4-state Potts model on the triangular lattice, with J₁, J₂ and J₄

The infinite triangular lattice consists of the integer points (x, y), with metric R² = x² + xy + y². Each site has one of 4 colours s, and H = Σ J δ(sᵢ, sⱼ), counting each pair once, with couplings labelled by symmetry class.

class | R² | example | pairs per site
1 | 1 | (0,0) to (1,0) | 3
2 | 3 | (0,0) to (1,1) | 3
4 | 7 | (0,0) to (2,1) | 6

Bound the ground-state energy per site, E₀, for (J₁, J₂, J₄) = (10, 4, −1), (−4, −1, 4), (−10, 5, 1), (3, 1, −2) and (6, 1, −1).

With spatial averages P = ⟨δ(sᵢ, sⱼ)⟩, the energy per site is E = 3J₁P₁ + 3J₂P₂ + 6J₄P₄. An inequality that holds in every state of a small cluster can be averaged over all the cluster's symmetry images. That makes it a linear constraint on these moments in any configuration, periodic or not. Below, a, b, c, … are the values on a cluster's sites, in order, and brackets give the classes of their pairs. Each step adds a constraint that the last optimum violates, and minimizes E again. The steps were picked from a wider search, with the final certificate known.

For (10, 4, −1), E = 30P₁ + 12P₂ − 6P₄. Term by term, E ≥ −6 at the moments (P₁, P₂, P₄) = (0, 0, 1).
On the triangle a (0,0), b (2,1), c (1,2) [bc in class 1; ab, ac in 4], weights −1, 1, 1 give ⟨Σ N²⟩ = 3 + 2P₁ − 4P₄ ≥ 1, or L₁ = 1 + P₁ − 2P₄ ≥ 0. Here N is the total weight of the sites of one colour, and 4 integers with a given sum have the least Σ N² when as equal as possible. It was −1 at the last optimum; now linear programming gives E ≥ −3 at (0, 0, 1/2).
On the 6-site cluster a (2,−2), b (0,0), c (1,0), d (2,0), e (0,1), f (1,1) [bc, be, cd, ce, cf, df, ef in 1; ac, bf, de in 2; ab, ad, bd in a further class 3, with R² = 4; ae, af in 4], weights −1, 2, 2, 2, 2, 2 give ⟨Σ N²⟩ = 21 + 56P₁ + 12P₂ − 8P₄ ≥ 9+4+4+4, or L₂ = 14P₁ + 3P₂ − 2P₄ ≥ 0. It was −1; now E ≥ −12/13 at (1/13, 0, 7/13).
On a (0,0), b (1,0), c (2,0), d (2,1), e (0,2), f (1,2) [ab, bc, cd, df, ef in 1; bd, be, cf, de in 2; ac, ae, bf, ce in 3; ad, af in 4], weights −1, 1, 1, 2, 1, 1 give ⟨Σ N²⟩ = 9 + 10P₁ + 12P₂ − 6P₄ ≥ 4+1+1+1, or L₃ = 1 + 5P₁ + 6P₂ − 3P₄ ≥ 0. It was −3/13; now E ≥ −3/4 at (1/16, 0, 7/16).
On a (0,0), b (1,0), c (2,0), d (1,1), e (2,1), f (0,2), g (1,2) [ab, bc, bd, cd, ce, de, df, dg, eg, fg in 1; ad, be, bf, cg, ef in 2; ac, af, bg, cf in 3; ae, ag in 4], weights −1, 1, 1, 1, 1, 1, 1 give ⟨Σ N²⟩ = 7 + 16P₁ + 6P₂ − 4P₄ ≥ 4+1+1+1, or L₄ = 8P₁ + 3P₂ − 2P₄ ≥ 0. It was −3/8; now E ≥ 0 at (0, 0, 0).
The certificate is E = 3L₄ + 6P₁ + 3P₂, in which no term is negative. From above, a search of periodic cells suggests colour 1 at (0,0); colour 2 at (1,0); colour 3 at (1,1); otherwise colour 4, with periods (2,0), (0,2) (4-site 2×2 cell). Per cell 0 of 12, 0 of 12 and 0 of 24 pairs are alike, which matches the optimum, so E₀ = 0.
Relative to the ordering energy (a uniformly random configuration’s energy minus this one’s), 9, the gap went 67%, 33%, 10%, 8.3%, 0, and dropping one constraint reopens it to 8.3% (L₄). For general couplings the multipliers are −3J₄ on L₄, 3J₁ + 24J₄ on P₁ and 3J₂ + 9J₄ on P₂. Varying J₄ alone, the proof holds for −5/4 ≤ J₄ ≤ 0.

For (−4, −1, 4), E = −12P₁ − 3P₂ + 24P₄. With L₁ to L₄, E ≥ −15 at (1, 1, 0).
On (0,0), (1,0), (2,1) [ab in 1; bc in 2; ac in 4], weights 1, −1, 1 give ⟨Σ N²⟩ = 3 − 2P₁ − 2P₂ + 2P₄ ≥ 1, or L₅ = 1 − P₁ − P₂ + P₄ ≥ 0. It was −1; now E ≥ −12 at (1, 0, 0).
On (0,0), (1,0), (1,1) [ab, bc in 1; ac in 2], weights 1, −1, 1 give ⟨Σ N²⟩ = 3 − 4P₁ + 2P₂ ≥ 1, or L₆ = 1 − 2P₁ + P₂ ≥ 0. It was −1; now E ≥ −9 at (2/3, 1/3, 0).
On (0,0), (1,0), (2,0) [ab, bc in 1; ac in 3], weights 1, −1, 1 give ⟨Σ N²⟩ = 3 − 4P₁ + 2P₃ ≥ 1, or 1 − 2P₁ + P₃ ≥ 0. On a (1,−2), b (−2,0), c (0,0), d (0,1) [cd in 1; ac in 2; bc in 3; ab, ad, bd in 4], weights 1, 1, −1, 1 give ⟨Σ N²⟩ = 4 − 2P₁ − 2P₂ + 6P₄ − 2P₃ ≥ 1+1, or 1 − P₁ − P₂ + 3P₄ − P₃ ≥ 0. Adding these two cancels P₃ and leaves L₇ = 2 − 3P₁ − P₂ + 3P₄ ≥ 0. It was −1/3; now E ≥ −39/5 at (3/5, 1/5, 0).
On (0,0), (1,0), (2,0) [ab, bc in 1; ac in 3], weights 1, −1, 1 give ⟨Σ N²⟩ = 3 − 4P₁ + 2P₃ ≥ 1, or 1 − 2P₁ + P₃ ≥ 0. On a (1,−1), b (−2,0), c (0,0), d (0,1) [ac, cd in 1; ad in 2; bc in 3; ab, bd in 4], weights 1, 1, −1, 1 give ⟨Σ N²⟩ = 4 − 4P₁ + 2P₂ + 4P₄ − 2P₃ ≥ 1+1, or 1 − 2P₁ + P₂ + 2P₄ − P₃ ≥ 0. Adding these two cancels P₃ and leaves L₈ = 2 − 4P₁ + P₂ + 2P₄ ≥ 0. It was −1/5; now E ≥ −54/7 at (4/7, 2/7, 0).
The certificate is E + 54/7 = (24/7)L₇ + (3/7)L₈ + (90/7)P₄. Take colour 1 at (0,−1), (1,−1), (−1,0), (0,0), (1,0), (−1,1), (0,1); colour 2 at (4,0), (5,0), (3,1), (4,1), (5,1), (3,2), (4,2); colour 3 at (1,1), (2,1), (0,2), (1,2), (2,2), (0,3), (1,3); otherwise colour 4, with periods (6,−2), (2,4) (28-site 2√7×2√7 cell). Per cell 48 of 84, 24 of 84 and 0 of 168 pairs are alike, which matches the optimum, so E₀ = −54/7.
Relative to the ordering energy, 9/4 + 54/7 = 279/28, the gap went 73%, 43%, 13%, 0.86%, 0, and dropping one constraint reopens it to 6.9% (L₇) or 0.86% (L₈). The simpler choice of colour 1 at (0,−1), (−1,0), (0,0), (−1,1), (0,1), (3,1); colour 2 at (1,0), (2,0), (3,0), (1,1), (2,1), (1,2); colour 3 at (−1,−1), (3,−1), (−1,2), (0,2), (−1,3), (0,3); otherwise colour 4, with periods (5,0), (0,5) (25-site 5×5 cell) has moments (13/25, 16/75, 0), so the certificate's nonzero terms are L₇ = 17/75 and L₈ = 2/15, and it lies (24/7)·(17/75) + (3/7)·(2/15) = 146/175 above the lower bound.

For (−10, 5, 1), E = −30P₁ + 15P₂ + 6P₄. With L₁ to L₈, E ≥ −15 at (1/2, 0, 0).
On the centred triangle a (1,−1), b (−1,0), c (0,0), d (0,1) [ac, bc, cd in 1; ab, ad, bd in 2], weights 1, 1, −1, 1 give ⟨Σ N²⟩ = 4 − 6P₁ + 6P₂ ≥ 1+1, or L₉ = 1 − 3P₁ + 3P₂ ≥ 0. It was −1/2; now E ≥ −14 at (2/3, 1/3, 1/6).
The certificate is E + 14 = 6L₆ + 3L₈ + 2L₉. Take colour 1 where y ≡ 0, 1 mod 6; colour 2 for 4, 5; otherwise colour 3 (6-site cell). Per cell 12 of 18, 6 of 18 and 6 of 36 pairs are alike, which matches the optimum, so E₀ = −14.
Relative to the ordering energy, −9/4 + 14 = 47/4, the gap went 8.5%, 0, and dropping one constraint reopens it to 17% (L₆), 2.8% (L₈) or 8.5% (L₉). As P₄ = 1/6 − (3/2)L₆ + (1/2)L₈ + (1/3)L₉, any configuration within ε of E₀ has 1/6 − (1/4)ε ≤ P₄ ≤ 1/6 + (1/6)ε.

For (3, 1, −2), E = 9P₁ + 3P₂ − 12P₄. With L₁ to L₉, E ≥ −39/7 at (1/7, 0, 4/7).
On (1,0), (3,1), (0,2) [ac in 2; ab, bc in 4], weights 1, −1, 1 give ⟨Σ N²⟩ = 3 + 2P₂ − 4P₄ ≥ 1, or L₁₀ = 1 + P₂ − 2P₄ ≥ 0. It was −1/7; now E ≥ −27/5 at (1/10, 1/10, 11/20).
On the sites of L₄, weights −1, 1, 1, 1, 2, 1, 1 give ⟨Σ N²⟩ = 10 + 22P₁ + 10P₂ − 6P₄ ≥ 4+4+1+1, or L₁₁ = 11P₁ + 5P₂ − 3P₄ ≥ 0. It was −1/20; now E ≥ −156/29 at (3/29, 3/29, 16/29).
On a (1,0), b (3,0), c (0,1), d (0,2), e (2,2) [ac, cd in 1; ad, be in 2; ab, de in 3; ae, bc, bd, ce in 4], weights 1, −1, 1, 1, −1 give ⟨Σ N²⟩ = 5 + 4P₁ + 4P₂ − 8P₄ − 4P₃ ≥ 1, or 1 + P₁ + P₂ − 2P₄ − P₃ ≥ 0. On the centred hexagon a (1,0), b (2,0), c (0,1), d (1,1), e (2,1), f (0,2), g (1,2) [ab, ac, ad, bd, be, cd, cf, de, df, dg, eg, fg in 1; ae, af, bc, bg, cg, ef in 2; ag, bf, ce in 3], unit weights give ⟨Σ N²⟩ = 7 + 24P₁ + 12P₂ + 6P₃ ≥ 4+4+4+1, or −1 + 4P₁ + 2P₂ + P₃ ≥ 0. Adding these two cancels P₃ and leaves L₁₂ = 5P₁ + 3P₂ − 2P₄ ≥ 0. It was −8/29; now E ≥ −36/7 at (1/7, 1/7, 4/7).
The certificate is E + 36/7 = (33/7)L₁ + (3/7)L₁₀ + (6/7)L₁₂. Take colour 1 where 2x − y ≡ 0 mod 7; colour 2 for 1, 6; colour 3 for 2, 3; otherwise colour 4 (7-site √7×√7 cell). Per cell 3 of 21, 3 of 21 and 24 of 42 pairs are alike, which matches the optimum, so E₀ = −36/7.
Relative to the ordering energy, 36/7, the gap went 8.3%, 5.0%, 4.6%, 0, and dropping one constraint reopens it to 75% (L₁), 2.1% (L₁₀) or 4.6% (L₁₂). For general couplings the multipliers are (6J₁ − 15J₂ − 15J₄)/7 on L₁, (12J₂ − 9J₁ − 9J₄)/7 on L₁₀ and (3J₁ + 3J₂ + 3J₄)/7 on L₁₂. Varying J₂ alone, the proof holds for 3/4 ≤ J₂ ≤ 16/5.

For (6, 1, −1), E = 18P₁ + 3P₂ − 6P₄. With L₁ to L₁₂, E ≥ −2 at (0, 1/3, 1/2).
On a (−1,−1), b (0,0), c (1,0), d (0,1) [bc, bd, cd in 1; ab in 2; ac, ad in 4], weights −1, 1, 1, 1 give ⟨Σ N²⟩ = 4 + 6P₁ − 2P₂ − 4P₄ ≥ 1+1, or L₁₃ = 1 + 3P₁ − P₂ − 2P₄ ≥ 0. It was −1/3; now E ≥ −3/2 at (0, 1/4, 3/8).
On a (2,−1), b (0,0), c (1,0), d (2,0), e (0,1), f (1,1), g (1,2) [ac, ad, bc, be, cd, ce, cf, df, ef, fg in 1; ab, af, bf, de, dg, eg in 2; ae, bd, cg in 3; ag, bg in 4], weights 1, 1, 2, 1, 1, 1, −1 give ⟨Σ N²⟩ = 10 + 26P₁ + 4P₂ − 4P₄ ≥ 4+4+1+1, or L₁₄ = 13P₁ + 2P₂ − 2P₄ ≥ 0. It was −1/4; now E ≥ −45/34 at (1/34, 4/17, 29/68).
On a (1,0), b (3,0), c (0,1), d (1,1), e (0,2), f (2,2) [ac, ad, cd, ce, de in 1; ae, bd, bf, df in 2; ab, ef in 3; af, bc, be, cf in 4], weights 1, −1, 1, 1, 1, −1 give ⟨Σ N²⟩ = 6 + 10P₁ − 8P₄ − 4P₃ ≥ 1+1, or 2 + 5P₁ − 4P₄ − 2P₃ ≥ 0. On the centred hexagon a (1,0), b (2,0), c (0,1), d (1,1), e (2,1), f (0,2), g (1,2) [ab, ac, ad, bd, be, cd, cf, de, df, dg, eg, fg in 1; ae, af, bc, bg, cg, ef in 2; ag, bf, ce in 3], unit weights give ⟨Σ N²⟩ = 7 + 24P₁ + 12P₂ + 6P₃ ≥ 4+4+4+1, or −1 + 4P₁ + 2P₂ + P₃ ≥ 0. Adding these two with weights 1 and 2 cancels P₃ and leaves L₁₅ = 13P₁ + 4P₂ − 4P₄ ≥ 0. It was −13/34; now E ≥ −1 at (0, 1/3, 1/3).
The certificate is E + 1 = L₁₃ + L₁₅ + 2P₁. Take colour 1 where x − y ≡ 0 mod 4; colour 2 for 1; colour 3 for 2; otherwise colour 4 (4-site cell). Per cell 0 of 12, 4 of 12 and 8 of 24 pairs are alike, which matches the optimum, so E₀ = −1.
Relative to the ordering energy, 15/4 + 1 = 19/4, the gap went 21%, 11%, 6.8%, 0, and dropping one constraint reopens it to 11% (L₁₃) or 6.8% (L₁₅). As P₂ = 1/3 − (1/3)L₁₃ + (1/6)L₁₅ − (7/6)P₁, any configuration within ε of E₀ has 1/3 − (7/12)ε ≤ P₂ ≤ 1/3 + (1/6)ε.

The searches whose results were kept took 0.4 s.